The transverse-field Ising model on a 6-site fragment of the triangular lattice, at Γ = 0.5

With Pauli matrices on 6 sites, H = C − Γ Σ Xᵢ and C = Σ J ZᵢZⱼ over 7 bonds:
J = 1 on 1–2, 2–3, 2–4, 3–5, 4–5, 5–6
J = −1 on 2–5
Bound the lowest energy E₀.

Bounds are rounded outwards (lower ones down, upper ones up), and the values g(b) are rounded down before they are summed. Errors come from the printed bounds.

C is least, −7, in 2 configurations, such as {2,5} down. So −7 − 6×0.5 = −10 ≤ E₀ ≤ −7. Give each site half of its bonds' energy, of size at most ½Σ|J|. Xᵢ anticommutes with that, so E₀ ≥ −2×√(0.5² + 0.5²) − 2×√(0.5² + 1²) − 2×√(0.5² + 2²) ≥ −7.774.

No off-diagonal element is positive, so E₀ ≥ min Hψ/ψ over configurations, for any ψ > 0 (Barta). Take ψ = r^(C/2) with r = 0.53. If flipping site i raises C by 2bᵢ, then Hψ/ψ = Σ g(bᵢ) with g(b) = −b/2 − 0.5×0.53ᵇ, which is at least −2.04 at b = 4, −1.141 at 2, −0.765 at 1, −0.5 at 0, −0.444 at −1, −0.78 at −2, −4.337 at −4. The worst configuration at each value of C:
C | configurations | down spins of the worst | Hψ/ψ
−7 | 2 | {2,5} | 2g(4) + 2g(2) + 2g(1) ≥ −7.892
−5 | 4 | {1,3,4} | g(4) + 3g(2) + g(1) + g(−1) ≥ −6.672
−3 | 6 | {2,3,5} | 3g(2) + 2g(1) + g(−2) ≥ −5.733
−1 | 16 | {1,3} | 2g(2) + g(1) + g(0) + g(−1) + g(−2) ≥ −4.771
1 | 22 | {2} | g(2) + g(1) + 2g(0) + g(−1) + g(−4) ≥ −7.687
3 | 12 | {1,2} | 3g(0) + 2g(−1) + g(−4) ≥ −6.725
5 | 2 | {} | 2g(−1) + 4g(−2) ≥ −4.008
So Barta's bound is E₀ ≥ −7.892.

The eigenvector certifies −7.42777 ≤ E₀ ≤ −7.42776. It has mean X ≈ 0.28, and weight ≈ 0.86 on the 2 minima of C. Optimized Barta and Rayleigh bounds, with sizes counted after symmetry, and errors from that upper end relative to the 0.42776 that it gains below −7:
  log ψ ∝ C (1 parameter): −7.880 (106%) and −7.354 (17%)
  a weight per bond (3 parameters): −7.749 (75%) and −7.375 (12%)
  + ZᵢZⱼ at distance 2 (6 parameters): −7.472 (10%) and −7.409 (4.4%)
  + all ZᵢZⱼ (7 parameters): −7.461 (7.8%) and −7.410 (4.2%)
  + any function of each bᵢ (9 parameters): −7.4349 (1.7%) and −7.42703 (0.17%)
Minimizing ⟨H⟩ subject only to ⟨O†O⟩ ≥ 0 needs no enumeration. It gives −7.496 (16%; 24 moments) with O spanned by 1 and single Paulis, −7.496 (16%; 36 moments) with bond ZZ too and −7.4296 (0.43%; 110 moments) with all bond strings.

The two simple lower bounds at other fields, each retuned:
Γ | anticommutation ≥ | r | Barta ≥ | E₀ ≤
0.25 | −7.22 | 0.44 | −7.34 | −7.10
1 | −9.54 | 0.644 | −9.47 | −8.66
3 | −19.62 | 0.8395 | −19.25 | −18.69
10 | −60.53 | 0.9501 | −60.37 | −60.18